Order of two Bloch levels at X in a square lattice with plane group p4

A particle in the infinite continuum has H = −∇² + V, with

V = −0.2 C₁ + 0.1 C₂
C₁ = cos x + cos y
C₂ = cos(3x + y) + cos(x − 3y)

Lengths are in units of a/2π and energies of (2πħ/a)²/2m, for a square of side a. Reciprocal vectors G = (h, j) have integer entries, and |G|² = h² + j².

At Bloch vector k = (1/2, 0), sector A is even under (x, y) → (−x, −y). Sector B is odd under (−x, −y). Bound their lowest levels, E_A and E_B, and Δ = E_B − E_A.

Bounds are rounded outwards (lower ones down, upper ones up). Percentages, and bounds on Δ for this V, come from the printed numbers.

Term by term V ≥ −(0.2×2 + 0.1×2) = −0.6, and subdividing the cell proves V ≥ v = −0.447.

Sector A has symmetrized waves of kinetic energy 0.25, 1.25, 1.25, …, of which 14 are needed.

function | kinetic energy t | mean square
f₁ = cos(x/2) | 0.25 | 1/2
f₂ = cos(x/2 + y) | 1.25 | 1/2
f₃ = cos(x/2 − y) | 1.25 | 1/2
f₄ = cos(3x/2) | 2.25 | 1/2
f₅ = cos(3x/2 + y) | 3.25 | 1/2
f₆ = cos(x/2 + 2y) | 4.25 | 1/2
f₇ = cos(5x/2) | 6.25 | 1/2
f₈ = cos(3x/2 − 2y) | 6.25 | 1/2
f₉ = cos(5x/2 + y) | 7.25 | 1/2
f₁₀ = cos(x/2 − 3y) | 9.25 | 1/2
f₁₁ = cos(3x/2 − 3y) | 11.25 | 1/2
f₁₂ = cos(7x/2 + y) | 13.25 | 1/2
f₁₃ = cos(7x/2 + 2y) | 16.25 | 1/2
f₁₄ = cos(x/2 − 4y) | 16.25 | 1/2

C₁f₁ = (1/2) f₁ + (1/2) f₂ + (1/2) f₃ + (1/2) f₄
C₂f₁ = (1/2) f₉ + (1/2) f₁₀ + (1/2) f₁₁ + (1/2) f₁₂
Vf₁ = −0.1 f₁ − 0.1 f₂ − 0.1 f₃ − 0.1 f₄ + 0.05 f₉ + 0.05 f₁₀ + 0.05 f₁₁ + 0.05 f₁₂
C₁f₂ = (1/2) f₁ + (1/2) f₃ + (1/2) f₅ + (1/2) f₆
C₂f₂ = (1/2) f₇ + (1/2) f₈ + (1/2) f₁₃ + (1/2) f₁₄
Vf₂ = −0.1 f₁ − 0.1 f₃ − 0.1 f₅ − 0.1 f₆ + 0.05 f₇ + 0.05 f₈ + 0.05 f₁₃ + 0.05 f₁₄

So f₁ has energy θ = 0.25 − 0.1 = 0.15, and squared couplings (after normalization) w₂ = 0.1² = 0.01, w₃ = 0.1² = 0.01, w₄ = 0.1² = 0.01, w₉ = 0.05² = 0.0025, w₁₀ = 0.05² = 0.0025, w₁₁ = 0.05² = 0.0025 and w₁₂ = 0.05² = 0.0025. Orthogonal to f₁ and f₂, H ≥ t + v ≥ 1.25 − 0.447 = 0.803. So E = 0.1165 is a lower bound if the Schur complement of H − E on f₁ and f₂ is nonnegative. Each other function lowers that by at most the product of its couplings over t + v − E, which leaves 1/2 × [[a, b], [b, c]], with
a = 0.0335 − 0.01/0.6865 − 0.01/1.6865 − 0.0025/6.6865 − 0.0025/8.6865 − 0.0025/10.6865 − 0.0025/12.6865 ≥ 0.01191
c = 1.1335 − 0.01/0.6865 − 0.01/2.6865 − 0.01/3.6865 − 0.005/5.6865 − 0.005/15.6865 ≥ 1.1113
|b| = |−0.1 − 0.01/0.6865| ≤ 0.11457
As a > 0 and ac ≥ b², E_A ≥ 0.1165. From above, f₁ + u f₂ has energy (0.15 − 0.2 u + 1.25 u²)/(1 + u²), and u = 0.09 gives E_A ≤ 0.1410.

Sector B starts at t = 0.25, 1.25, 1.25, …, of which 14 are needed.

function | t | mean square
g₁ = sin(x/2) | 0.25 | 1/2
g₂ = sin(x/2 + y) | 1.25 | 1/2
g₃ = sin(x/2 − y) | 1.25 | 1/2
g₄ = sin(3x/2) | 2.25 | 1/2
g₅ = sin(3x/2 + y) | 3.25 | 1/2
g₆ = sin(x/2 + 2y) | 4.25 | 1/2
g₇ = sin(5x/2) | 6.25 | 1/2
g₈ = sin(3x/2 − 2y) | 6.25 | 1/2
g₉ = sin(5x/2 + y) | 7.25 | 1/2
g₁₀ = sin(x/2 − 3y) | 9.25 | 1/2
g₁₁ = sin(3x/2 − 3y) | 11.25 | 1/2
g₁₂ = sin(7x/2 + y) | 13.25 | 1/2
g₁₃ = sin(7x/2 + 2y) | 16.25 | 1/2
g₁₄ = sin(x/2 − 4y) | 16.25 | 1/2

C₁g₁ = −(1/2) g₁ + (1/2) g₂ + (1/2) g₃ + (1/2) g₄
C₂g₁ = −(1/2) g₉ − (1/2) g₁₀ + (1/2) g₁₁ + (1/2) g₁₂
Vg₁ = 0.1 g₁ − 0.1 g₂ − 0.1 g₃ − 0.1 g₄ − 0.05 g₉ − 0.05 g₁₀ + 0.05 g₁₁ + 0.05 g₁₂
C₁g₂ = (1/2) g₁ − (1/2) g₃ + (1/2) g₅ + (1/2) g₆
C₂g₂ = −(1/2) g₇ + (1/2) g₈ + (1/2) g₁₃ − (1/2) g₁₄
Vg₂ = −0.1 g₁ + 0.1 g₃ − 0.1 g₅ − 0.1 g₆ − 0.05 g₇ + 0.05 g₈ + 0.05 g₁₃ − 0.05 g₁₄

Here θ = 0.25 + 0.1 = 0.35, and w₂ = 0.1² = 0.01, w₃ = 0.1² = 0.01, w₄ = 0.1² = 0.01, w₉ = 0.05² = 0.0025, w₁₀ = 0.05² = 0.0025, w₁₁ = 0.05² = 0.0025 and w₁₂ = 0.05² = 0.0025. Keeping g₁ and g₂, with E = 0.3147 below 1.25 − 0.447:
a = 0.0353 − 0.01/0.4883 − 0.01/1.4883 − 0.0025/6.4883 − 0.0025/8.4883 − 0.0025/10.4883 − 0.0025/12.4883 ≥ 0.00698
c = 0.9353 − 0.01/0.4883 − 0.01/2.4883 − 0.01/3.4883 − 0.005/5.4883 − 0.005/15.4883 ≥ 0.9067
|b| = |−0.1 + 0.01/0.4883| ≤ 0.07953
As a > 0 and ac ≥ b², E_B ≥ 0.3147. From above, g₁ + u g₂ has energy (0.35 − 0.2 u + 1.25 u²)/(1 + u²), and u = 0.11 gives E_B ≤ 0.3391.

So far 0.1737 ≤ Δ ≤ 0.2226, which already puts A lower. Now let P project on a sector's n functions of least kinetic energy, listed above or not. Ritz's upper bound ignores the rest. Schur's lower bound keeps the couplings to them, but lowers V to −0.447 among them. Aronszajn's lowers W = V + 0.447 ≥ 0 to WP(PWP)⁻¹PW, and also bounds the second level, which Temple's inequality needs.

sector | n | Ritz (upper) | Schur | Aronszajn | Temple | (upper − best lower)/splitting | time
A | 1 | 0.150 | 0.113 | 0.117 | 0.088 | 17% | 3 ms
A | 3 | 0.1304 | 0.1233 | 0.1235 | 0.1108 | 3.5% | 3 ms
A | 8 | 0.1257 | 0.1245 | 0.1245 | 0.1160 | 0.60% | 4 ms
A | 19 | 0.12479 | 0.12458 | 0.12458 | 0.12224 | 0.11% | 4 ms
A | 43 | 0.12458772 | 0.12458771 | 0.12458771 | 0.12458744 | 5.0×10⁻⁶% | 7 ms
B | 1 | 0.350 | 0.302 | 0.305 | 0.261 | 23% | 3 ms
B | 3 | 0.3304 | 0.3224 | 0.3226 | 0.3052 | 3.9% | 3 ms
B | 8 | 0.3251 | 0.3238 | 0.3238 | 0.3125 | 0.65% | 3 ms
B | 19 | 0.32415 | 0.32394 | 0.32394 | 0.32108 | 0.11% | 4 ms
B | 43 | 0.32395352 | 0.32395350 | 0.32395350 | 0.32395313 | 1.0×10⁻⁵% | 6 ms

Hence 0.19936578 ≤ Δ ≤ 0.19936581, and A is lower. Among all the levels at this k (uncertified), E_A is band 1 and E_B is band 2.

First-order perturbation theory gives Δ = 0.2. Second order gives 0.15 − 0.02/1 − 0.01/2 − 0.0025/7 − 0.0025/9 − 0.0025/11 − 0.0025/13 ≈ 0.1239455 for A, which is provably too low, by about 0.32% of |Δ|. For B it gives 0.35 − 0.02/1 − 0.01/2 − 0.0025/7 − 0.0025/9 − 0.0025/11 − 0.0025/13 ≈ 0.3239455, which is provably too low, by about 0.0040% of |Δ|.

By Hellmann–Feynman, ⟨C⟩ is a level's slope in that term's amplitude. The means in the converged states are uncertified, and the last column is proved.

term | mean in f₁ | in state A | in g₁ | in state B | Δ without the term
C₁ | 1/2 | 0.74 | −1/2 | −0.25 | [−0.000001, 0.000001]
C₂ | 0 | −0.02 | 0 | −0.02 | [0.199, 0.200]